A ground-state bootstrap for a spin-½ chain of period two with XXX, YYZ, XX and X terms

Each cell n ∈ ℤ has two spins ½, with Pauli matrices (Xₙ, Yₙ, Zₙ) and (X′ₙ, Y′ₙ, Z′ₙ), and

H = Σₙ [XₙX′ₙXₙ₊₁ + YₙY′ₙZₙ₊₁ − 2 X′ₙXₙ₊₁ + 1.5 XₙX′ₙ + 0.5 X′ₙ].

Without a trial state, bound ⟨YₙY′ₙZₙ₊₁⟩ and the energy per cell, e, in every translation-invariant ground state.

Bounds are rounded outwards (lower ones down, upper ones up). Widths and percentages come from the printed bounds.

A ground state is stationary and no local operator A can lower its energy, so ⟨[H, A]⟩ = 0 and ⟨A†[H, A]⟩ ≥ 0. For example,

[H, Xₙ] = 2i(Yₙ₋₁Y′ₙ₋₁Yₙ − ZₙY′ₙZₙ₊₁),
[H, Zₙ] = 2i(2X′ₙ₋₁Yₙ − 1.5YₙX′ₙ − Xₙ₋₁X′ₙ₋₁Yₙ + XₙY′ₙZₙ₊₁ − YₙX′ₙXₙ₊₁),
[H, X′ₙ] = 2i(−YₙZ′ₙZₙ₊₁),
[H, Z′ₙ] = 2i(−0.5Y′ₙ − 1.5XₙY′ₙ + 2Y′ₙXₙ₊₁ − XₙY′ₙXₙ₊₁ + YₙX′ₙZₙ₊₁).

A semidefinite program over locally translation-invariant density matrices on five spins (ordered 1, 1′, 2, …) gives only ⟨YₙY′ₙZₙ₊₁⟩ ≥ −0.708. Each line adds one equation, or the real part of one inequality, rescaled and with its strings translated to the origin. It was picked for its gain and brevity, from up to 12 violated ones tried at that step. Its value at the previous optimum and the program's new bound follow. Any last steps that gained almost nothing are left out.
- A = 2Y′₁ − Y′₁X₂ + 2iZ′₁X₂: ⟨28X₁ − 25X′₁ − 19X₁X′₁ + 40X′₁X₂ + 16X₁X₂ − 6X₁X′₁X₂ − 12Y₁Y′₁Z₂ − 8X′₁Y₂Y′₂Z₃⟩ ≥ 36 (was 8.49), and now ⟨YₙY′ₙZₙ₊₁⟩ ≥ −0.679.
- A = Z₂ − iX′₁Y₂: ⟨2X₁ − 3X₁X′₁ + 4X′₁X₂ + 3X′₁X′₂ − 4X₁X′₁X₂ − Y₁Y′₁Z₂ + 2X′₁X′₂X₃⟩ ≥ 4 (was 1.88), and now ⟨YₙY′ₙZₙ₊₁⟩ ≥ −0.652.
- A = Z₁Z′₁Y₂: ⟨2X₁X′₁X₂ − 2Y₁Y′₁Z₂ − Z₁Y′₁Y₂ + 3Z₁Z′₁Z₂X′₂ + 4X′₁Y₂Z′₂Y₃ − 2X₁X′₁Y₂Z′₂Y₃ + 2Z₁Z′₁Z₂X′₂X₃⟩ = 0 (was 3.18), and now ⟨YₙY′ₙZₙ₊₁⟩ ≥ −0.648.
- A = Y′₁ + iZ′₁X₂: ⟨3X₁ − X′₁ − 3X₁X′₁ + 4X′₁X₂ + 3X₁X₂ − 2X₁X′₁X₂ − Y₁Y′₁Z₂⟩ ≥ 4 (was 3.56), and now ⟨YₙY′ₙZₙ₊₁⟩ ≥ −0.645.

Starting afresh from ⟨YₙY′ₙZₙ₊₁⟩ ≤ 0.708:
- A = X₁: ⟨Y₁Y′₁Z₂⟩ ≤ 0 (was 0.71), and now ⟨YₙY′ₙZₙ₊₁⟩ ≤ 0.001.

Starting afresh from e ≤ 3.662:
- A = 3Z′₁ − iY′₁X₂: ⟨9X₁ − 5X′₁ − 15X₁X′₁ + 20X′₁X₂ + 9X₁X₂ − 10X₁X′₁X₂ − 11Y₁Y′₁Z₂ + 6Y₁Z′₁Y₂⟩ ≥ 12 (was −46.72), and now e ≤ 0.649.
- A = Y′₁Y₂ − Z′₁Z₂: ⟨X₁ + X′₁ + 6X₁X′₁ + 3X₁X₂ + 3X′₁X′₂ + 2X₁X′₁X₂ + 3Y₁Y′₁Z₂ + 2Y₁Z′₁Y₂ + 2X′₁X′₂X₃⟩ ≤ 0 (was 14.53), and now e ≤ 0.404.
- A = Z₁ + Z₁X′₁: ⟨3X₁ + 3X₁X′₁ − 4X′₁X₂ + 2X₁X₂ + 4X₁X′₁X₂ + Y₁Y′₁Z₂ − 4X′₁X₂X′₂ + 2X₁X′₁X₂X′₂⟩ ≤ 0 (was 7.03), and now e ≤ −0.010.

The state may be averaged over complex conjugation and over the Pauli strings that commute with H, which settles many equations. With the remaining ones that fit the window (for single strings A within it), and the inequalities of all A on k adjacent spins, the bounds are as follows. Widths are those of e, relative to the estimate |e| ≈ 3.65881 from the trial state below.

spins | k | equations | ⟨YₙY′ₙZₙ₊₁⟩ | e | width / |e| | time
3 | 1 | 0 | −1 to 0.001 | −4.501 to 0.001 | 123% | 0.07 s
4 | 1 | 0 | −1 to 0.001 | −3.871 to 0.001 | 106% | 0.06 s
5 | 3 | 4 | −0.529 to −0.240 | −3.661 to −2.771 | 24% | 0.3 s
6 | 3 | 8 | −0.383 to −0.241 | −3.65954 to −2.787 | 24% | 0.9 s
7 | 4 | 48 | −0.297 to −0.275 | −3.65954 to −3.206 | 12% | 18 s

A matrix-product state of bond dimension 16 has ⟨YₙY′ₙZₙ₊₁⟩ = −0.2916 and proves e ≤ −3.65881. On seven spins:

conditions | ⟨YₙY′ₙZₙ₊₁⟩
equations only | −0.708 to 0.708
equations, k = 1 | −0.708 to 0.001
equations, k = 2 | −0.417 to −0.044
equations, k = 3 | −0.333 to −0.247
equations, k = 4 | −0.297 to −0.275
e ≤ −3.65881 only | −0.311 to −0.276
equations, k = 4, e ≤ −3.65881 | −0.2939 to −0.2915

The interval from commutators, of width 0.022, is 1.6 times narrower than the one from the trial energy, of width 0.035. On seven spins positivity alone gives e ≥ −3.65954, and commutators add nothing to these digits. Without a trial state, the best bounds are −0.297 ≤ ⟨YₙY′ₙZₙ₊₁⟩ ≤ −0.275 and −3.65954 ≤ e ≤ −3.206. They come from the first table's row for seven spins. The programs' certificates are not printed.